Testing six moments of three qubits

X, Y, Z are Pauli matrices. Does any state have these means?
  (a) ⟨X₁⟩ = 0.4, ⟨Z₁⟩ = 0.9, ⟨Z₃⟩ = −0.2, ⟨X₁Z₃⟩ = 0.7, ⟨Z₁Z₃⟩ = −0.6, ⟨Z₁Z₂X₃⟩ = −0.3
  (b) ⟨X₁⟩ = 0.8, ⟨Z₁⟩ = 0.1, ⟨Z₃⟩ = 0, ⟨X₁Z₃⟩ = −0.3, ⟨Z₁Z₃⟩ = −0.2, ⟨Z₁Z₂X₃⟩ = −0.6
  (c) ⟨X₁⟩ = 0.4, ⟨Z₁⟩ = −0.7, ⟨Z₃⟩ = 1, ⟨X₁Z₃⟩ = 0.4, ⟨Z₁Z₃⟩ = −0.7, ⟨Z₁Z₂X₃⟩ = −0.3
  (d) ⟨X₁⟩ = 0.7, ⟨Z₁⟩ = 0.3, ⟨Z₃⟩ = 0.3, ⟨X₁Z₃⟩ = 0.4, ⟨Z₁Z₃⟩ = −0.7, ⟨Z₁Z₂X₃⟩ = −0.1

(a) For A = x₁ + x₂·Z₁ + x₃·Z₁Z₃ + x₄·iY₁Z₃ + x₅·iZ₂Y₃ with real x, every state has ⟨A†A⟩ = xᵀMx ≥ 0. Here Mᵢⱼ is the real part of ⟨Oᵢ†Oⱼ⟩, for the operators O in A:
  M₁₁ = 1; M₁₂ = ⟨Z₁⟩; M₁₃ = ⟨Z₁Z₃⟩; M₁₄ = 0; M₁₅ = 0
  M₂₂ = 1; M₂₃ = ⟨Z₃⟩; M₂₄ = ⟨X₁Z₃⟩; M₂₅ = 0
  M₃₃ = 1; M₃₄ = ⟨X₁⟩; M₃₅ = ⟨Z₁Z₂X₃⟩
  M₄₄ = 1; M₄₅ = 0
  M₅₅ = 1
With the given numbers, M = [[1, 0.9, −0.6, 0, 0], [0.9, 1, −0.2, 0.7, 0], [−0.6, −0.2, 1, 0.4, −0.3], [0, 0.7, 0.4, 1, 0], [0, 0, −0.3, 0, 1]]. No principal 2 × 2 minor is negative. Completing squares,
  10xᵀMx = (1/10)(−3x₃ + 10x₅)² + (1/10)(10x₁ + 9x₂ − 6x₃)² + (1/10)(7x₂ + 4x₃ + 10x₄)² + (3/130)(2x₂ + 13x₃)² − (201/65)x₂².

The squared forms are independent, so a negative coefficient makes xᵀMx negative for some x, and no state has these means. For example, A = 1 − Z₁ + iY₁Z₃ demands 3 − 2⟨Z₁⟩ − 2⟨X₁Z₃⟩ ≥ 0, but 3 − 2·0.9 − 2·0.7 = −0.2.

(b) With the given numbers, M = [[1, 0.1, −0.2, 0, 0], [0.1, 1, 0, −0.3, 0], [−0.2, 0, 1, 0.8, −0.6], [0, −0.3, 0.8, 1, 0], [0, 0, −0.6, 0, 1]]. Completing squares,
  10xᵀMx = (2/5)(−3x₃ + 5x₅)² + (1/10)(10x₁ + x₂ − 2x₃)² + (1/10)(−3x₂ + 8x₃ + 10x₄)² + (1/225)(45x₂ + 13x₃)² − (259/225)x₃².

No state has these means: A = 1 − Z₁ + 3Z₁Z₃ − 3iY₁Z₃ + 2iZ₂Y₃ demands 24 − 2⟨Z₁⟩ + 6⟨Z₁Z₃⟩ − 6⟨Z₃⟩ + 6⟨X₁Z₃⟩ − 18⟨X₁⟩ + 12⟨Z₁Z₂X₃⟩ ≥ 0, but 24 − 2·0.1 + 6·(−0.2) + 6·(−0.3) − 18·0.8 + 12·(−0.6) = −0.8.

(c) With the given numbers, M = [[1, −0.7, −0.7, 0, 0], [−0.7, 1, 1, 0.4, 0], [−0.7, 1, 1, 0.4, −0.3], [0, 0.4, 0.4, 1, 0], [0, 0, −0.3, 0, 1]]. Completing squares,
  10xᵀMx = (1/10)(−3x₃ + 10x₅)² + (2/5)(2x₂ + 2x₃ + 5x₄)² + (7/30)(−5x₁ + 6x₂ + 6x₃)² + (25/6)x₁² − (9/10)x₃².

No state has these means: A = 2Z₁ − 2Z₁Z₃ − iZ₂Y₃ demands 9 − 8⟨Z₃⟩ + 4⟨Z₁Z₂X₃⟩ ≥ 0, but 9 − 8 + 4·(−0.3) = −0.2.

(d) With the given numbers, M = [[1, 0.3, −0.7, 0, 0], [0.3, 1, 0.3, 0.4, 0], [−0.7, 0.3, 1, 0.7, −0.1], [0, 0.4, 0.7, 1, 0], [0, 0, −0.1, 0, 1]]. Completing squares,
  10xᵀMx = (1/10)(−x₃ + 10x₅)² + (1/10)(10x₁ + 3x₂ − 7x₃)² + (1/10)(4x₂ + 7x₃ + 10x₄)² + (1/10)(23x₂ + x₃)² − (227/5)x₂².

No state has these means: A = 2 − Z₁ + 3Z₁Z₃ − 2iY₁Z₃ demands 18 − 4⟨Z₁⟩ + 12⟨Z₁Z₃⟩ − 6⟨Z₃⟩ + 4⟨X₁Z₃⟩ − 12⟨X₁⟩ ≥ 0, but 18 − 4·0.3 + 12·(−0.7) − 6·0.3 + 4·0.4 − 12·0.7 = −0.2.